Overlapping pair projectors on a graph of six sites and eight bonds

Each site has d states, and Pᵢⱼ projects two sites on the pair state (i,j) = Σₖ|kk⟩/√d. Enclose the lowest eigenvalue E₀ of
  (a) H = −2P₁₂ − 2P₁₃ − 2P₁₄ − 2P₂₅ − 2P₃₅ − 2P₄₅ − P₄₆ − P₅₆, with d = 3
  (b) H = −2P₁₂ − 2P₁₃ − P₁₄ − 2P₂₅ − 2P₃₅ − 2P₄₅ − 2P₄₆ − 2P₅₆, with d = 5
  (c) H = −3P₁₂ − 3P₁₃ − 3P₁₄ − 4P₂₅ − 4P₃₅ − 3P₄₅ − 2P₄₆ − 3P₅₆, with d = 3
  (d) H = −3P₁₂ − 4P₁₃ − 4P₁₄ − 3P₂₅ − P₃₅ − 4P₄₅ − 4P₄₆ − 4P₅₆, with d = 5

Bounds, including intermediate ones, are rounded outwards (lower ones down, upper ones up). Percentages come from the rounded numbers as printed.

(a) Giving each term its own lowest eigenvalue, E₀ ≥ −14. Two projectors that share a site obey PP′P = P/d², so their ranges overlap by 1/d. Divide each bond's coupling into weights w for its two ends. Around one site, Σ wP is then at most the top eigenvalue of the Gram matrix with diagonal w and other entries √(ww′)/d. That matrix is diagonal plus rank one, so a number λ, no less than any w, is at least that eigenvalue if Σ w/(dλ − (d − 1)w) ≤ 1. Split −H into the left sides of
  2P₁₂ + 2P₁₃ + (3/2)P₁₄ ≤ 3.09, as 2/5.27 + 2/5.27 + 1.5/6.27 ≤ 0.9983
  (1/2)P₁₄ + (1/2)P₄₅ + P₄₆ ≤ 1.21, as 0.5/2.63 + 0.5/2.63 + 1/1.63 ≤ 0.9938
  2P₂₅ + 2P₃₅ + (3/2)P₄₅ + P₅₆ ≤ 3.35, as 2/6.05 + 2/6.05 + 1.5/7.05 + 1/8.05 ≤ 0.9982
So E₀ ≥ −7.65.

For an upper bound, take 2a + 2b + c with a = (1,2)(3,5)(4,6), b = (1,3)(2,5)(4,6), c = (1,2)(3,6)(4,5). Two such products, drawn together, form loops, and overlap by d^(loops − pairs). Pᵢⱼ multiplies that by 1 if i and j are an odd number of steps apart on a loop, by 1/d if an even number, and by 1/d² if on different loops. So
  ⟨a|H|a⟩ = −(5 + 9/9) = −6
  ⟨a|b⟩ = 1/3, ⟨a|H|b⟩ = −(1/3)(9 + 5/9) = −86/27
  ⟨a|c⟩ = 1/3, ⟨a|H|c⟩ = −(1/3)(7 + 1/3 + 6/9) = −8/3
  ⟨b|H|b⟩ = −(5 + 9/9) = −6
  ⟨b|c⟩ = 1/9, ⟨b|H|c⟩ = −(1/9)(13 + 1/3) = −40/27
  ⟨c|H|c⟩ = −(4 + 10/9) = −46/9
and ⟨H⟩ = [4·(−6) + 8·(−86/27) + 4·(−8/3) + 4·(−6) + 4·(−40/27) − 46/9]/[4 + 8·(1/3) + 4·(1/3) + 4 + 4·(1/9) + 1] = −2570/363 ≤ −7.0798.

Hence −7.65 ≤ E₀ ≤ −7.0798, a gap of 10% of the trial energy's depth below the spectrum's mean (at −14/9). Numerically (uncertified) E₀ ≈ −7.5374, so the upper bound has 80% of the slack.

(b) Term by term, E₀ ≥ −15. Split −H into the left sides of
  2P₁₂ + 2P₁₃ + (1/2)P₁₄ ≤ 2.45, as 2/4.25 + 2/4.25 + 0.5/10.25 ≤ 0.9900
  (1/2)P₁₄ + (1/2)P₄₅ + P₄₆ ≤ 1.09, as 0.5/3.45 + 0.5/3.45 + 1/1.45 ≤ 0.9796
  2P₂₅ + 2P₃₅ + (3/2)P₄₅ + (3/2)P₅₆ ≤ 2.86, as 2/6.3 + 2/6.3 + 1.5/8.3 + 1.5/8.3 ≤ 0.9964
  P₄₆ + (1/2)P₅₆ ≤ 1.04, as 1/1.2 + 0.5/3.2 ≤ 0.9896
So E₀ ≥ −7.44.

For an upper bound, take a + b with a = (1,2)(3,5)(4,6), b = (1,3)(2,5)(4,6). So
  ⟨a|H|a⟩ = −(6 + 9/25) = −159/25
  ⟨a|b⟩ = 1/5, ⟨a|H|b⟩ = −(1/5)(10 + 5/25) = −51/25
  ⟨b|H|b⟩ = −(6 + 9/25) = −159/25
and ⟨H⟩ = [−159/25 + 2·(−51/25) − 159/25]/[1 + 2·(1/5) + 1] = −7.

Hence −7.44 ≤ E₀ ≤ −7, a gap of 6.9% of the trial energy's depth below the spectrum's mean (at −3/5).

(c) Term by term, E₀ ≥ −25. Split −H into the left sides of
  3P₁₂ + 3P₁₃ + 2P₁₄ ≤ 4.53, as 3/7.59 + 3/7.59 + 2/9.59 ≤ 0.9991
  P₁₄ + P₄₅ + 2P₄₆ ≤ 2.42, as 1/5.26 + 1/5.26 + 2/3.26 ≤ 0.9938
  4P₂₅ + 4P₃₅ + 2P₄₅ + 3P₅₆ ≤ 6.7, as 4/12.1 + 4/12.1 + 2/16.1 + 3/14.1 ≤ 0.9982
So E₀ ≥ −13.65.

For an upper bound, take 2a + 2b + c with a = (1,2)(3,5)(4,6), b = (1,3)(2,5)(4,6), c = (1,4)(2,5)(3,6). So
  ⟨a|H|a⟩ = −(9 + 16/9) = −97/9
  ⟨a|b⟩ = 1/3, ⟨a|H|b⟩ = −(1/3)(16 + 9/9) = −17/3
  ⟨a|c⟩ = 1/9, ⟨a|H|c⟩ = −(1/9)(22 + 3/3) = −23/9
  ⟨b|H|b⟩ = −(9 + 16/9) = −97/9
  ⟨b|c⟩ = 1/3, ⟨b|H|c⟩ = −(1/3)(12 + 13/9) = −121/27
  ⟨c|H|c⟩ = −(7 + 18/9) = −9
and ⟨H⟩ = [4·(−97/9) + 8·(−17/3) + 4·(−23/9) + 4·(−97/9) + 4·(−121/27) − 9]/[4 + 8·(1/3) + 4·(1/9) + 4 + 4·(1/3) + 1] = −4555/363 ≤ −12.5482.

Hence −13.65 ≤ E₀ ≤ −12.5482, a gap of 11% of the trial energy's depth below the spectrum's mean (at −25/9). Numerically E₀ ≈ −13.3283, so the upper bound has 71% of the slack.

(d) Term by term, E₀ ≥ −27. Split −H into the left sides of
  3P₁₂ + 4P₁₃ + (5/2)P₁₄ ≤ 4.67, as 3/11.35 + 4/7.35 + 2.5/13.35 ≤ 0.9959
  (3/2)P₁₄ + 2P₄₅ + (5/2)P₄₆ ≤ 2.95, as 1.5/8.75 + 2/6.75 + 2.5/4.75 ≤ 0.9941
  3P₂₅ + P₃₅ + 2P₄₅ + (5/2)P₅₆ ≤ 3.73, as 3/6.65 + 1/14.65 + 2/10.65 + 2.5/8.65 ≤ 0.9962
  (3/2)P₄₆ + (3/2)P₅₆ ≤ 1.8, as 1.5/3 + 1.5/3 = 1
So E₀ ≥ −13.15.

For an upper bound, take 4a + b + c with a = (1,3)(2,5)(4,6), b = (1,3)(2,4)(5,6), c = (1,3)(2,6)(4,5). So
  ⟨a|H|a⟩ = −(11 + 16/25) = −291/25
  ⟨a|b⟩ = 1/5, ⟨a|H|b⟩ = −(1/5)(15 + 4/5 + 8/25) = −403/125
  ⟨a|c⟩ = 1/5, ⟨a|H|c⟩ = −(1/5)(15 + 4/5 + 8/25) = −403/125
  ⟨b|H|b⟩ = −(8 + 19/25) = −219/25
  ⟨b|c⟩ = 1/5, ⟨b|H|c⟩ = −(1/5)(12 + 7/5 + 8/25) = −343/125
  ⟨c|H|c⟩ = −(8 + 19/25) = −219/25
and ⟨H⟩ = [16·(−291/25) + 8·(−403/125) + 8·(−403/125) − 219/25 + 2·(−343/125) − 219/25]/[16 + 8·(1/5) + 8·(1/5) + 1 + 2·(1/5) + 1] = −2717/225 ≤ −12.0755.

Hence −13.15 ≤ E₀ ≤ −12.0755, a gap of 9.8% of the trial energy's depth below the spectrum's mean (at −27/25).